Density-matrix bounds for HCAs as the orbital space grows

The model geometry is linear, with these bond lengths in Å: C–As 1.64; C–H 1.09. H(M) is the Coulomb Hamiltonian of 10 electrons in the 5 highest filled orbitals of restricted Hartree–Fock/cc-pVDZ and the first M − 5 of their MP2 natural virtual orbitals, with 15 inner orbitals (8 a₁, 1 a₂, 3 b₁, 3 b₂) kept full. This finite model is defined by its integrals in double precision, and its lower bounds say nothing about the continuum.

Orbitals (C2v labels; main atomic weights; outer means beyond the valence shells):
1 (a₁): σ(C–As, C–H); C 2s 49%, As 4s 29%
2 (a₁): σ(C–As, C–H); C 2p 42%, H 1s 26%, As 4s 23%
3 (a₁): mixed σ; As 4p 43%, As 4s 33%
4 (b₁), 5 (b₂): π(C–As); As 4p 50%, C 2p 49%
6 (b₁), 7 (b₂): π*(C–As); C 2p 50%, As 4p 49%
8 (a₁): σ*(C–As); As 4p 45%, C 2s 24%
9 (a₁): σ*(C–H); H 1s 55%, C 2p 23%
10 (a₁): outer σ

E(M) is its lowest singlet eigenvalue, in millihartree (mEh) from the Hartree–Fock determinant Φ, at −2272.5457 hartree. How tight are the lower bounds at M = 7, 8, 9 and 10, and does a bound for one space hold in the next?

Energy bounds are rounded outwards (lower ones down, upper ones up), and the tabulated MP2, CCSD and CCSD(T) energies towards E. The gaps and percentages that follow come from the printed numbers.

⟨H⟩ is linear in the one- and two-electron density matrices (the moments), so its minimum under conditions that every state obeys is a lower bound, here certified in interval arithmetic. The minimizing moments are called the optimum. With annihilators a, occupations n = a†a and their total N, ⟨B†B⟩ ≥ 0 for any linear combination B of monomials aa (D), a†a† (Q) or a†a (G). For aaa (T1) or a†aa (T2), the three-electron terms cancel in ⟨B†B + BB†⟩ ≥ 0. The moments are spin-invariant, and obey the sum rules ⟨X(N − 10)⟩ = ⟨XS_z⟩ = 0 for X = 1 or a†a.

The MP2 occupations of orbitals 6 to 10 are 0.080, 0.080, 0.033, 0.017, 0.0090. Full CI gives the trial states Ψ, which are numerically exact.
M | determinants | totally symmetric singlet functions | distinct moments | E ≤
7 | C(7,5)² = 441 | 60 | 209 | −74.506
8 | C(8,5)² = 3,136 | 328 | 352 | −107.818
9 | C(9,5)² = 15,876 | 1,436 | 570 | −129.321
10 | C(10,5)² = 63,504 | 5,180 | 890 | −138.236

Lower bounds, each with its gap over the correlation energy −E(M) and its seconds:
M | DQ | DQG | DQG+T1 | DQG+T1+T2
7 | −257.7 (246%, 0.04) | −78.15 (4.9%, 0.1) | −77.33 (3.8%, 0.2) | −75.369 (1.2%, 0.8)
8 | −604 (460%, 0.05) | −117.11 (8.6%, 0.1) | −113.78 (5.5%, 0.2) | −108.761 (0.87%, 1.5)
9 | −949 (634%, 0.1) | −151.7 (17%, 0.2) | −138.91 (7.4%, 0.5) | −130.515 (0.92%, 4.3)
10 | −1765 (1177%, 0.6) | −167.5 (21%, 0.7) | −151.29 (9.4%, 1.8) | −139.546 (0.95%, 11)

At M = 7 (moments are uncertified), the DQG optimum violates T1, for example on orbitals 4, 5 [π(C–As)] and 6, 7 [π*(C–As)]. Take B₁ = a₇↓a₇↑a₄↑ and B₂ = a₇↑a₆↑a₅↓ (braces are anticommutators).
rounded mean of | Ψ | DQG
{B₁†, B₁} = n₄↑n₇↑n₇↓ + (1−n₄↑)(1−n₇↑)(1−n₇↓) = 1 − n₄↑ − n₇↑ − n₇↓ + n₄↑n₇↑ + n₄↑n₇↓ + n₇↑n₇↓ | 0.0498 | 0.0561
{B₂†, B₂} = n₅↓n₆↑n₇↑ + (1−n₅↓)(1−n₆↑)(1−n₇↑) | 0.0073 | 0.0072
{B₁†, B₂} = −[n₇↑ + (1−n₇↑)]a†₄↑a†₇↓a₆↑a₅↓ = −a†₄↑a†₇↓a₆↑a₅↓ | −0.0182 | −0.0218
In the last column the cross term's size exceeds the Cauchy–Schwarz limit √(0.0561×0.0072) = 0.0201. For B = B₁ + 3B₂, ⟨B†B + BB†⟩ = 0.0561 + 9×0.0072 − 6×0.0218 = −0.0099, against 0.0063 in Ψ. Alone, this 2×2 block gains next to nothing.

At M = 7, the DQG optimum violates T2, for example on orbitals 4, 5 [π(C–As)] and 6, 7 [π*(C–As)]. Take B₁ = a†₆↓a₇↓a₇↑ and B₂ = a†₄↓a₇↓a₅↑.
rounded mean of | Ψ | DQG
{B₁†, B₁} = (1−n₆↓)n₇↑n₇↓ + n₆↓(1−n₇↑)(1−n₇↓) = n₆↓ − n₆↓n₇↑ − n₆↓n₇↓ + n₇↑n₇↓ | 0.0529 | 0.0563
{B₂†, B₂} = (1−n₄↓)n₅↑n₇↓ + n₄↓(1−n₅↑)(1−n₇↓) | 0.0078 | 0.0054
{B₁†, B₂} = [n₇↓ + (1−n₇↓)]a†₄↓a†₇↑a₆↓a₅↑ = a†₄↓a†₇↑a₆↓a₅↑ | 0.0182 | 0.0218
In the last column the cross term's size exceeds the Cauchy–Schwarz limit √(0.0563×0.0054) = 0.0174. For B = B₁ − 2B₂, ⟨B†B + BB†⟩ = 0.0563 + 4×0.0054 − 4×0.0218 = −0.0093, against 0.0113 in Ψ. Alone, this 2×2 block gives E ≥ −78.10, closing 1.4% of the gap.

At M = 8, the DQG optimum violates T1, for example on orbitals 3 [mixed σ], 4 [π(C–As)] and 6 [π*(C–As)]. Take B₁ = a₄↑a₃↓a₃↑ and B₂ = a₆↓a₆↑a₄↑.
rounded mean of | Ψ | DQG
{B₁†, B₁} = n₃↑n₃↓n₄↑ + (1−n₃↑)(1−n₃↓)(1−n₄↑) = 1 − n₃↑ − n₃↓ − n₄↑ + n₃↑n₃↓ + n₃↑n₄↑ + n₃↓n₄↑ | 0.9443 | 0.9399
{B₂†, B₂} = n₄↑n₆↑n₆↓ + (1−n₄↑)(1−n₆↑)(1−n₆↓) | 0.0037 | 0.0023
{B₁†, B₂} = [n₄↑ + (1−n₄↑)]a†₃↑a†₃↓a₆↓a₆↑ = a†₃↑a†₃↓a₆↓a₆↑ | −0.0359 | −0.0536
In the last column the cross term's size exceeds the Cauchy–Schwarz limit √(0.9399×0.0023) = 0.0465. For B = B₁ + 14B₂, ⟨B†B + BB†⟩ = 0.9399 + 196×0.0023 − 28×0.0536 = −0.1101, against 0.6643 in Ψ. Alone, this 2×2 block gains next to nothing.

At M = 8, the DQG optimum violates T2, for example on orbitals 4, 5 [π(C–As)] and 7 [π*(C–As)]. Take B₁ = a†₄↑a₇↑a₅↑ and B₂ = a†₄↓a₇↓a₅↑.
rounded mean of | Ψ | DQG
{B₁†, B₁} = (1−n₄↑)n₅↑n₇↑ + n₄↑(1−n₅↑)(1−n₇↑) = n₄↑ − n₄↑n₅↑ − n₄↑n₇↑ + n₅↑n₇↑ | 0.0049 | 0.0061
{B₂†, B₂} = (1−n₄↓)n₅↑n₇↓ + n₄↓(1−n₅↑)(1−n₇↓) | 0.0098 | 0.0057
{B₁†, B₂} = −[n₅↑ + (1−n₅↑)]a†₄↓a†₇↑a₇↓a₄↑ = −a†₄↓a†₇↑a₇↓a₄↑ | −0.0040 | −0.0070
In the last column the cross term's size exceeds the Cauchy–Schwarz limit √(0.0061×0.0057) = 0.0059. For B = B₁ + B₂, ⟨B†B + BB†⟩ = 0.0061 + 0.0057 − 2×0.0070 = −0.0022, against 0.0067 in Ψ. Alone, this 2×2 block gains next to nothing.

The best bounds enclose the fall in E at each step. The last two columns name the first trial state that lies below the smaller space's lower bound.
step | at least | at most | undercuts DQG | undercuts DQ
7 → 8 | −75.369 − (−107.818) = 32.449 | −74.506 − (−108.761) = 34.255 | M = 8 | none here
8 → 9 | −108.761 − (−129.321) = 20.56 | −107.818 − (−130.515) = 22.697 | M = 9 | none here
9 → 10 | −130.515 − (−138.236) = 7.721 | −129.321 − (−139.546) = 10.225 | none here | none here
So a bound does not carry over: the best one for M = 7, 8 or 9 is provably false in the next space.

Floating-point approximations, and the side of E(M) on which the bounds put them:
M | MP2 | CCSD | CCSD(T)
7 | −62.3 above | −72.87 above | −73.48 above
8 | −102.4 above | −105.4 above | −106.23 above
9 | −122.1 above | −126.5 above | −127.58 above
10 | −131.4 above | −135.1 above | −136.41 above
With all 26 virtual orbitals, MP2 gives −246.2.